Contact forces on a line: energy bounds for ABCD with masses 6 : 6 : 4 : 1

Particles on a continuous line, at zero total momentum, have H = Σpᵢ²/2mᵢ − Σgᵢⱼ δ(xᵢ − xⱼ), with ħ = 1, masses m_A = 6, m_B = 6, m_C = 4 and m_D = 1, and couplings g_AB = 3, g_AC = 0, g_AD = 0, g_BC = 0, g_BD = 1 and g_CD = 3. Bound the bottom E of the spectrum of ABCD, and test its stability.

Bounds given as decimals are rounded outwards (lower ones down, upper ones up), and decimal values of ε down. Percentages come from the printed numbers.

Pairs. If the kinetic energy is shared out as Σaᵢⱼpᵢⱼ², with pᵢⱼ conjugate to xᵢ − xⱼ, each attractive pair contributes at least −g²/4a. With μ the reduced mass, the naive a = 1/(6μ) drops the pairs' overall motion, and Hall and Post's a = (mᵢ + mⱼ)/(2μΣm) does not. Their optimized version also mixes spectators' momenta into each pᵢⱼ (particles are numbered alphabetically). Percentages are gaps to the best upper bound, relative to its size.
The attractive pairs AB, BD and CD get a = (1/18, 7/36, 5/24) and E ≥ −81/2 − 9/7 − 54/5 = −3681/70 (192%), or a = (2/17, 49/204, 25/136) and E ≥ −153/8 − 51/49 − 306/25 ≥ −32.41 (80%). With p₁₂ = (p₁ − p₂)/2 − (7/334)p₃ − (5/167)p₄, p₂₄ = (p₂ − p₄)/2 + (1905/3967)p₁ − (1103/7934)p₃ and p₃₄ = (p₃ − p₄)/2 + (387/2093)p₁ + (771/4186)p₂, the shares can be a = (0.1665, 0.2693, 0.5897), rounded down, and E ≥ −18.26 (1.5%).

Orderings. Cut space into the orderings of the particles, and split each contact's g into shares y and y′ for the two orderings that meet there. In one ordering, give the particles numbers u that step up by y from left to right. Completing the squares |∂ᵢΨ + 2mᵢuᵢΨ|², with Σmu shifted to 0, absorbs those shares and leaves the energy ε = −2[Σmu² − (Σmu)²/Σm], so E ≥ min ε. One choice is y = g/2. Another is Barta's, 2mᵢuᵢ = −∂ᵢ ln ψ for ψ = exp(−Σκᵢⱼ|xᵢ − xⱼ|) with κ = μg, and then ε is ψ's local energy. Mirror images are counted together.
Here κ = 9 (AB), 0 (AC), 0 (AD), 0 (BC), 6/7 (BD) and 12/5 (CD).
ordering | ε for y = g/2 | 2mu from ψ | its ε
ABCD | −423/17 | −9, 57/7, −12/5, 114/35 | −183/10
ABDC | −1011/17 | −9, 57/7, −54/35, 12/5 | −993/70
ACBD | −8/17 | −9, −12/5, 57/7, 114/35 | −183/10
ACDB | −528/17 | −9, −12/5, 54/35, 69/7 | −1173/70
ADBC | −35/17 | −9, −114/35, 69/7, 12/5 | −1461/70
ADCB | −315/17 | −9, −114/35, 12/5, 69/7 | −1461/70
BACD | −423/17 | −69/7, 9, −12/5, 114/35 | −1461/70
BADC | −747/17 | −69/7, 9, −54/35, 12/5 | −1173/70
BCAD | 0 | −69/7, −12/5, 9, 114/35 | −1461/70
BDAC | −33/17 | −69/7, −54/35, 9, 12/5 | −1173/70
CABD | −353/17 | −12/5, −9, 57/7, 114/35 | −183/10
CBAD | −315/17 | −12/5, −69/7, 9, 114/35 | −1461/70
Halving is limited by ABDC, where u = (0, 3/2, 2, 7/2) and E ≥ −2[133/2 − 25²/17] = −1011/17 (231%). Barta's choice is limited by ADBC, and gives E ≥ −1461/70 (16%).

Best shares. Maximizing min ε, with y + y′ ≥ g at each contact, is a convex problem, whose solution is rounded here. The last column compares its multipliers with the orderings' probabilities in the best one-term trial state, each rounded so that they add up to 1.
ordering | y | ε | probability
ABCD | 1.486, −0.884, 1.703 | −18.18 | 0.200 / 0.192
ABDC | 1.49, −1.228, 1.297 | −18.19 | 0.115 / 0.165
ACBD | 0.534, 0.884, 1.023 | −18.19 | 0.025 / 0.030
ACDB | 0.474, 1.177, −0.023 | −18.20 | 0.008 / 0.009
ADBC | −0.731, 2.228, −0.523 | −18.20 | 0.039 / 0.026
ADCB | −0.892, 1.823, 0.523 | −18.19 | 0.009 / 0.009
BACD | 1.514, −0.896, 1.62 | −18.20 | 0.197 / 0.186
BADC | 1.51, −1.404, 1.38 | −18.19 | 0.118 / 0.160
BCAD | 0.564, 0.896, 0.892 | −18.17 | 0.023 / 0.030
BDAC | 0.259, 1.404, −0.474 | −18.19 | 0.032 / 0.025
CABD | −0.534, 1.496, 0.741 | −18.19 | 0.117 / 0.084
CBAD | −0.564, 1.504, 0.731 | −18.20 | 0.117 / 0.084
So E ≥ −18.20, and with six decimals in y, E ≥ −18.19 (1.1%, 0.1 s).

Upper bounds. The state exp(−Σ c × gap between neighbours) is continuous if each rate c depends only on the two groups that the gap separates, and an ordering then has weight Π1/c, as does its mirror image.
Barta's ψ has c = 9 (A|BCD), 69/7 (B|ACD), 12/5 (C|ABD), 114/35 (D|ABC), 6/7 (AB|CD), 57/5 (AC|BD) and 429/35 (AD|BC), and the weighted mean of its ε gives E ≤ −1227/70. Rates (9.7, 10, 3.5, 3, 1.9, 12, 12) give −17.91, and a sum of six such terms gives −17.99 (6.2 s).

Result. The same method bounds the fragments, whose energies are the break-up thresholds. For the whole cluster, −18.19 ≤ E ≤ −17.99. The thresholds obey E(CD) + E(AB) ≥ −17.10, E(ABD) ≥ −13.97, E(ABC) ≥ −13.51 and E(BCD) ≥ −4.59, and the rest are no lower than the last, so ABCD is stable by at least 0.89.